Weighted Anderson clusters for the spin-(½, ½, 3/2, ½, ½) Heisenberg kagome strip

Each cell n ∈ ℤ has spins aₙ, bₙ, cₙ, dₙ and fₙ of lengths ½, ½, 3/2, ½ and ½ (ħ = 1), and

H = Σₙ [aₙ·cₙ + bₙ·cₙ + cₙ·dₙ + cₙ·fₙ + 2 (aₙ·dₙ + bₙ·fₙ) + 0.75 (dₙ·aₙ₊₁ + fₙ·bₙ₊₁)].

Bound the ground-state energy per cell, e, by sharing each coupling among its copies in a finite cluster, equally and then optimally.

Gaps come from the printed, rounded bounds.

If the translates of K add up to H, then e is at least K's lowest level. All bounds are verified and rounded outwards. On the consecutive sites a₁, b₁, c₁, d₁, f₁, a₂, b₂ (written a₁…b₂), equal shares give

K = a₁·c₁ + b₁·c₁ + c₁·d₁ + c₁·f₁ + 2 (a₁·d₁ + b₁·f₁) + (3/4) (d₁·a₂ + f₁·b₂).

The sectors of K begin at −4.2385 for total spin ½ (14 multiplets), −3.845 for 3/2 (20), −3.101 for 5/2 (15), 0.568 for 7/2 (6) and 4.375 for 9/2 (1). So e ≥ −4.239.

On a₁…c₂, equal shares give

K = (1/2) (a₁·c₁ + a₂·c₂ + b₁·c₁ + b₂·c₂) + c₁·d₁ + c₁·f₁ + 2 (a₁·d₁ + b₁·f₁) + (3/4) (d₁·a₂ + f₁·b₂).

The lowest sectors of K begin at −4.508 for total spin 0 (20 multiplets), −4.755 for 1 (49), −4.631 for 2 (55) and −3.989 for 3 (42). So e ≥ −4.755.

The lowest multiplet has ⟨a₁·c₁⟩ = 0.56 and ⟨a₂·c₂⟩ = −1.22; ⟨b₁·c₁⟩ = 0.56 and ⟨b₂·c₂⟩ = −1.22. To first order, moving part of a positive coupling to a copy with a higher mean raises the level. Optimizing and rounding gives

K = 0.82 a₁·c₁ + 0.18 a₂·c₂ + 0.82 b₁·c₁ + 0.18 b₂·c₂ + c₁·d₁ + c₁·f₁ + 2 a₁·d₁ + 2 b₁·f₁ + 0.75 d₁·a₂ + 0.75 f₁·b₂.

The lowest sectors of K begin at −4.073 for total spin 0, −4.055 for 1, −3.852 for 2 and −3.490 for 3. So e ≥ −4.073. This cluster's −4.062 in the table below uses the shares before rounding.

Matrix-product states of bond dimension χ give e ≤ −3.478 (χ = 2), −3.823 (χ = 4), −3.877 (χ = 8), −3.904 (χ = 16), −3.912 (χ = 32) and −3.913 (χ = 48). For 11 of the 22 clusters tried, picked by their results, the table has the lower bound with equal shares, that level's total spin, and the bound with optimized shares. A gap is the distance to −3.913 as a fraction of |e| ≈ 3.913.

cluster | spins | states | equal shares | total spin | gap | optimized | gap | time
a₁…b₂ | 7 | 256 | −4.239 | ½ | 8.3% | −4.239 | 8.3% | 0.02 s
d₁…a₃ | 8 | 512 | −4.126 | 1 | 5.4% | −4.126 | 5.4% | 0.02 s
f₁…b₃ | 8 | 512 | −4.126 | 1 | 5.4% | −4.126 | 5.4% | 0.02 s
a₁…c₂ | 8 | 1024 | −4.755 | 1 | 22% | −4.062 | 3.8% | 0.06 s
b₁…d₂ | 8 | 1024 | −4.786 | 0 | 22% | −4.260 | 8.9% | 0.04 s
c₁…f₂ | 8 | 1024 | −4.755 | 1 | 22% | −4.062 | 3.8% | 0.05 s
d₁…b₃ | 9 | 1024 | −4.010 | 3/2 | 2.5% | −4.010 | 2.5% | 0.02 s
a₁…d₂ | 9 | 2048 | −4.515 | ½ | 15% | −4.034 | 3.1% | 0.1 s
c₁…b₃ | 10 | 4096 | −4.942 | 0 | 26% | −4.010 | 2.5% | 0.3 s
a₁…a₃ | 11 | 8192 | −4.121 | ½ | 5.3% | −3.987 | 1.9% | 0.4 s
a₁…b₃ | 12 | 16384 | −4.035 | 1 | 3.1% | −3.960 | 1.2% | 1 s

So −3.960 ≤ e ≤ −3.913. The lower bound comes from the row a₁…b₃, by a separate certificate that is not printed. The cluster b₁…d₂, which cuts a₁·c₁, a₁·d₁, f₀·b₁ on the left and c₂·f₂, b₂·f₂, d₂·a₃ on the right, leaves an optimized gap of 0.347, which is 2.3 times the 0.149 of a₁…c₂, which cuts d₀·a₁, f₀·b₁ on the left and c₂·d₂, c₂·f₂, a₂·d₂, b₂·f₂ on the right. On a₁…d₂ optimizing gains 0.481. With the rest kept equal, reweighting aₙ·cₙ, bₙ·cₙ and cₙ·dₙ alone recovers 94% of the unrounded gain; aₙ·dₙ alone, under 0.1% (separate gains need not add up).

On a₁…b₃, the rounded shares below, listed from left to right, prove e ≥ −3.961. This cluster's −3.960 in the table above uses the shares before rounding. At the optimum, some state of the lowest level gives all copies of a term one mean. The means are uncertified.

term | copies' means at equal shares | new shares | common mean at the optimum | trial state
aₙ·cₙ | −1.23, −0.92 | 0.27, 0.73 | −0.954 | −0.960
bₙ·cₙ | −1.23, −0.92 | 0.27, 0.73 | −0.954 | −0.960
cₙ·dₙ | −0.77, −0.77 | 0.38, 0.62 | −0.933 | −0.960
cₙ·fₙ | −0.77, −0.77 | 0.38, 0.62 | −0.933 | −0.960
aₙ·dₙ | 0.13, 0.03 | 0.68, 1.32 | 0.093 | 0.112
bₙ·fₙ | 0.13, 0.03 | 0.68, 1.32 | 0.093 | 0.112
dₙ·aₙ₊₁ | −0.38, −0.51 | 0.55, 0.2 | −0.372 | −0.347
fₙ·bₙ₊₁ | −0.38, −0.51 | 0.55, 0.2 | −0.372 | −0.347

With coupling J on dₙ·aₙ₊₁ and fₙ·bₙ₊₁, the cluster a₁…c₂ has these rounded best shares. The upper bounds use χ ≤ 16.

J | equal-share bound | shares of aₙ·cₙ | bₙ·cₙ | e ≥ | e ≤
0.375 | −4.646 | 1, 0 | 1, 0 | −3.840 | −3.675
1.125 | −4.909 | 0.75, 0.25 | 0.75, 0.25 | −4.424 | −4.186
1.5 | −5.105 | 0.7, 0.3 | 0.7, 0.3 | −4.790 | −4.512
2.25 | −5.690 | 0.62, 0.38 | 0.62, 0.38 | −5.590 | −5.266